Lowest level of a hexomino with repulsive walls

· A B ·
C D E F

In the union of these 6 unit squares, a particle has the energy ∫|∇ψ|² + ∮αψ², so that ∂ψ/∂n + αψ = 0 on the boundary. Here α = 0.5 on every wall. Bound the lowest eigenvalue λ, in the continuum. How does λ respond to a change of one wall?

Bounds are rounded outwards (lower ones down, upper ones up). Gaps come from the printed bounds.

A constant ψ gives λ ≤ (0.5×12)/6 = 1. Along a straight run of squares, the energy per unit probability is at least the lowest level of an interval with the same length and end coefficients.

direction | runs | length | α at the ends | level ≥
along x | AB | 2 | 0.5, 0.5 | 0.4267
along x | CDEF | 4 | 0.5, 0.5 | 0.1850
along y | AD, BE | 2 | 0.5, 0.5 | 0.4267
along y | C, F | 1 | 0.5, 0.5 | 0.9219

No square's two runs are cheaper than D's, so slicing gives λ ≥ 0.6117.

From above, try a piecewise bilinear ψ with these corner values:

 ·  8 10  8  ·
 6 10 13 10  6
 6  9 10  9  6

Summed over A to F, ∫|∇ψ|² = (76 + 76 + 76 + 52 + 52 + 76)/6 = 68 and ∫ψ² = (3820 + 3820 + 2200 + 3994 + 3994 + 2200)/36 = 1669/3. The integral of ψ² is 2468/3 where α = 0.5. So λ ≤ 1438/1669 ≤ 0.8616.

Hersch's method gives each shared edge its own number p, and adds p∫ψ² over that edge to the energy on one side and −p∫ψ² on the other, which changes nothing in total. Each square then separates into intervals with these Robin coefficients at their ends (α at walls), and λ is at least the lowest square's level. The table gives each interval's two coefficients and its ground state, with rounded constants and coordinates measured within the square, and adds up the exact levels, each rounded down.

square | x ends: ground state | y ends: ground state | level ≥
A | (0.5, 0): cos(0.653(1−x)) | (−0.031, 0.5): cos(0.625y + 0.050) | 0.4267 + 0.3907 = 0.8174
B | (0, 0.5): cos(0.653x) | (−0.031, 0.5): cos(0.625y + 0.050) | 0.4267 + 0.3907 = 0.8174
C | (0.5, −0.405): sinh(0.323x + 0.77) | (0.5, 0.5): cos(0.960y − 0.48) | −0.1043 + 0.9219 = 0.8176
D | (0.405, 0): cos(0.596(1−x)) | (0.5, 0.031): cos(0.680y − 0.63) | 0.3557 + 0.4620 = 0.8177
E | (0, 0.405): cos(0.596x) | (0.5, 0.031): cos(0.680y − 0.63) | 0.3557 + 0.4620 = 0.8177
F | (−0.405, 0.5): sinh(0.323(1−x) + 0.77) | (0.5, 0.5): cos(0.960y − 0.48) | −0.1043 + 0.9219 = 0.8176

Hence λ ≥ 0.8174, set by A and B. Subdividing tightens this. Each row below uses the optimal p on its grid for the lower bound, and Rayleigh–Ritz with piecewise biquadratic functions for the upper one. Graded parts grow as 1:3:5:… from both ends.

parts per side | numbers p | functions | lower | upper | gap/upper | time
1 | 6 | 37 | 0.8177 | 0.8204 | 0.33% | 9 ms
2 equal | 36 | 121 | 0.8190 | 0.8202 | 0.15% | 20 ms
4 graded | 168 | 433 | 0.81967 | 0.81999 | 0.039% | 20 ms
8 graded | 720 | 1633 | 0.819879 | 0.819962 | 0.010% | 70 ms
16 graded | 2976 | 6337 | 0.819937 | 0.819959 | 0.0027% | 0.3 s

With a single wall changed, the same two methods give these enclosures of λ, for seven of the eight walls.

wall | α | lower | upper
right of B | 0.5 → 0 | 0.7292 | 0.7295
left of C | 0.5 → 0 | 0.7682 | 0.7683
bottom of CDEF | 0.5 → 0 | 0.5066 | 0.5067
top of F | 0.5 → 0 | 0.7535 | 0.7536
top of C | 0.5 → 0 | 0.7535 | 0.7536
right of F | 0.5 → 0 | 0.7682 | 0.7683
top of AB | 0.5 → 0 | 0.6258 | 0.6260